Particular solutions in a notched heptagon

The vertices are A(0, 0), B(1, 0), C(4, 3), D(5, 2), E(7, 4), F(3, 5) and G(0, 5), anticlockwise. Enclose the lowest eigenvalues of the continuum −∇² with hard walls.

Bounds are rounded outwards (lower ones down, upper ones up), and the relative error ε is rounded up.

In polar coordinates about a corner, with θ = 0 on the next side and continuous across the polygon, write [ν] = J_ν(1.17r) sin νθ. If ν is a multiple of 180°/angle, this vanishes on both adjacent sides. The sum u of the terms below solves −∇²u = 1.17²u exactly, and is fitted to be small on the walls. Every fit starts from an accurate finite-element estimate of the level.

corner | angle | terms | r, θ at (2, 3.5) | value there
A | 90° | 1[2] + 2.94[4] | 4.031, 60.3° | −0.829
B | 135° | 0.58[4/3] − 1.55[8/3] + 0.81[4] | 3.640, 29.1° | −0.412
C | 270° | 0.59[2/3] − 1.32[4/3] + 3.1[2] + 1.77[8/3] − 0.02[10/3] + 1.1[4] | 2.062, 211.0° | 1.914
D | 90° | 2.43[2] | 3.354, 108.4° | −0.557
E | 59.04° | −1.1[3.049] | 5.025, 19.7° | −0.160
F | 165.96° | 0.46[1.085] + 0.11[2.169] − 0.78[3.254] | 1.803, 56.3° | 0.263
G | 90° | 1.68[2] | 2.500, 53.1° | 0.781

side | u at its midpoint, corner by corner | proved bound on its size along the side
AB | −0.2904 + 0.3085 + 0.1485 − 0.0812 − 0.0723 = 0.0131 | 0.018
BC | 0.880 − 1.090 − 0.103 + 0.289 + 0.056 = 0.032 | 0.045
CD | 0.7257 + 0.0219 − 0.2734 − 0.1171 − 0.3527 = 0.0044 | 0.014
DE | −0.3137 − 0.3114 + 1.2117 − 0.3361 − 0.2510 = −0.0005 | 0.029
EF | −0.191 + 0.085 − 1.002 + 1.177 − 0.072 = −0.003 | 0.025
FG | −1.072 − 0.079 + 1.129 + 0.031 + 0.006 = 0.015 | 0.025
GA | 0.0928 − 0.6315 + 0.5179 + 0.3023 − 0.2946 = −0.0131 | 0.017

On the disc of radius 1.5 about (2, 3.5), the angular mean of u is 1.000 J₀(1.17r), whose square integrates to 1.000²π×1.5²(J₀² + J₁²), with J₀ = 0.366 and J₁ = 0.580 at the rim. So ‖u‖ ≥ 1.82. Then ε = (wall maximum)√area/‖u‖ ≤ 0.045√20/1.82 ≤ 0.12, and Moler–Payne puts a level between 1.17²/(1 ± ε), in [1.22, 1.56]. It is λ₁, since finite elements prove λ₂ ≥ 2.63. Longer sums, with the wavenumber refitted, give:

terms | relative error ε | lower | upper | time
24 | 0.0074 | 1.358 | 1.379 | 0.3 s
32 | 0.00035 | 1.36839 | 1.36936 | 0.4 s
40 | 9.4×10⁻⁵ | 1.36874 | 1.36901 | 0.5 s
48 | 3.2×10⁻⁵ | 1.368830 | 1.368919 | 0.5 s

With one corner left out and all 40 terms placed at the others, ε is 0.35 without C (ν = 2/3), 0.023 without F (ν = 1.085), 0.0057 without B (ν = 4/3), 9.4×10⁻⁵ without G (ν = 2), 8.4×10⁻⁵ without A (ν = 2), 5.7×10⁻⁵ without D (ν = 2) and 4.7×10⁻⁵ without E (ν = 3.049).

Higher levels are enclosed in the same way, and numbered by finite-element bounds on their neighbours.

level | the one before ≤ | the next ≥ | ε, 48 terms | enclosure
2 | 1.37 | 3.34 | 5.6×10⁻⁵ | 2.68371 to 2.68402
3 | 2.69 | 3.96 | 0.00014 | 3.40096 to 3.40192
4 | 3.41 | 4.80 | 5.4×10⁻⁵ | 4.03840 to 4.03885